Bounds from concavity in the Hubbard model on a chain with triangles, four-rings, pentagons and four sites per cell at n = 1

Spin-½ electrons move on an infinite one-dimensional lattice with sites A, B, C and D in each cell. Each cell's bonds, with the far end's cell offset in brackets, are of five types:
  α: A–B, A–D
  β: A–C
  γ: B–C, C–D
  δ: B–D(1)
  ζ: C–B(1), D–C(1)
Coordination numbers are 3 for A, 4 for B and D, and 5 for C.

  H = −Σ_bonds t T_ij + Σ_sites U d_i,

with T_ij = Σ_σ (c†_iσ c_jσ + h.c.), n_i = n_i↑ + n_i↓ and d_i = n_i↑ n_i↓. Here t = 1 and U = 2. There is n = 1 electron per site, and e is the ground-state energy per site. What do energy bounds at other values of U prove about w = ⟨∂H/∂U⟩ per site, in any ground state at U = 2?

Bounds on e and w are rounded outwards (lower ones down, upper ones up). Gaps come from the printed numbers.

Here w = 0.25⟨d_i on A⟩ + 0.5⟨d_i on B and D⟩ + 0.25⟨d_i on C⟩, averaged over equivalent terms. The ground state at U = 2 is a trial state at any other U, so e(U) ≤ e(2) + (U − 2)w. A lower bound at a larger U therefore limits w from below, and one at a smaller U from above.

Lower bounds come from Anderson's argument. In a symmetry-averaged state equivalent terms have equal means, so one cell of H − μ Σ n_i has the same mean as any cluster operator h with the same total coefficient for each type of term. That mean is at least the lowest level of h over all particle numbers, or the sum of these if several clusters share h. The equivalent sites are B ~ D. The coefficients are optimized on the sites A0 B0 C0 D1 (I) and A0 C0 D0 C1 (II), and then on A0 B0 C0 D0 A1 B1 C1 D1, there with T_ij and S_i·S_j allowed on further pairs (S_i the spin at i), in 6 s a point. Sites are named by position, so B1 is site B of cell 1. Upper bounds are from matrix-product states of bond dimension up to 56. The gap between the two is given relative to the energy that the upper bound gains over uncorrelated sites, filled at random so as to minimize just the on-site terms. These have energy 0.

At U = 2, with sites numbered from 1 as listed, the coefficients on four sites, at μ = 1.07, round to
  h on I = −0.82 T_12 − 0.57 T_13 − 0.84 T_23 − T_24 + 1.03 d_1 + 1.51 d_2 + 0.38 d_4 + 0.27 d_3 − 0.74 n_1 − 1.09 n_2 + 0.07 n_4 − 0.76 n_3.
  h on II = −1.18 T_13 − 0.43 T_12 − 1.16 T_23 − 2 T_34 + 0.97 d_1 + 2.11 d_3 + 0.02 d_2 + 1.71 d_4 − 0.33 n_1 − 1.12 n_3 − 0.15 n_2 − 0.16 n_4.
With 0, 1, 2, … electrons the lowest levels are about 0.00, −2.57, −4.80, −5.25, −5.570, −5.51, −5.00, −3.62, −1.85 on I; 0.00, −3.38, −6.12, −6.408, −6.402, −6.08, −5.30, −2.35, 1.29 on II. The proved minima give e ≥ [−5.5702 − 6.4081 + 1.07 × 4]/4 ≥ −1.925. A separate certificate, not shown, has less rounded coefficients, and its own minima over all particle numbers give −1.923.

At U = 4, the coefficients on four sites, at μ = 1.56, round to
  h on I = −0.69 T_12 − 0.37 T_13 − 0.68 T_23 − T_24 + 1.46 d_1 + 2.78 d_2 + 0.95 d_4 + 0.22 d_3 − 0.58 n_1 − 1.33 n_2 + 0.01 n_4 − 0.34 n_3.
  h on II = −1.31 T_13 − 0.63 T_12 − 1.32 T_23 − 2 T_34 + 2.54 d_1 + 4.27 d_3 + 0.3 d_2 + 3.48 d_4 − 0.98 n_1 − 1.8 n_3 − 0.49 n_2 − 0.73 n_4.
The levels are about 0.00, −2.37, −4.02, −4.30, −4.372, −4.19, −3.33, −1.57, 0.93 on I; 0.00, −4.19, −7.32, −8.041, −8.046, −7.73, −6.13, −2.40, 2.59 on II. The proved minima give e ≥ [−4.3718 − 8.0461 + 1.56 × 4]/4 ≥ −1.545.

The table's other lower bounds, including all those on 8 sites, come from separate certificates that are not shown. Unless stated otherwise, what follows uses the better lower bound in each row.
U | lower bound, 4 sites | lower bound, 8 sites | upper bound | gap
0 | −2.398 | −2.058 | – | –
0.5 | −2.271 | −1.933 | – | –
1 | −2.149 | −1.814 | −1.402 | 29%
1.5 | −2.033 | −1.701 | – | –
2 | −1.923 | −1.594 | −1.178 | 35%
3 | −1.722 | −1.401 | – | –
4 | −1.545 | −1.234 | −0.821 | 50%
6 | −1.258 | −0.975 | – | –
8 | −1.045 | −0.795 | – | –

The chords from U = 2 are:
  to 0: w ≤ (−1.178 + 2.058)/2 ≤ 0.440
  to 0.5: w ≤ (−1.178 + 1.933)/1.5 ≤ 0.504
  to 1: w ≤ (−1.178 + 1.814) ≤ 0.636
  to 1.5: w ≤ (−1.178 + 1.701)/0.5 ≤ 1.046
  to 3: w ≥ (−1.401 + 1.178) ≥ −0.223
  to 4: w ≥ (−1.234 + 1.178)/2 ≥ −0.028
  to 6: w ≥ (−0.975 + 1.178)/4 ≥ 0.050
  to 8: w ≥ (−0.795 + 1.178)/6 ≥ 0.063
So 0.063 ≤ w ≤ 0.440, from U = 8 and 0. The trial state has 0.210 (uncertified). With four sites the range is 0.022 to 0.610. The short chord to 3 is not the best, and over so small a step the gap 0.416 amounts to 0.42 in w.

At U = 1 the best chords go to 8 and 0: w ≥ (−0.795 + 1.402)/7 ≥ 0.086 and w ≤ (−1.402 + 2.058) ≤ 0.656, against 0.236 in the trial state.
At U = 4 the best chords go to 8 and 0: w ≥ (−0.795 + 0.821)/4 ≥ 0.006 and w ≤ (−0.821 + 2.058)/4 ≤ 0.310, against 0.148 in the trial state.
These two ranges overlap, so they do not prove that w changes at all. Concavity also fills in the table: e(2.5) is at least the average of −1.594 and −1.401, so at least −1.498, and at most −1.178 + 0.5 × (0.440) ≤ −0.958.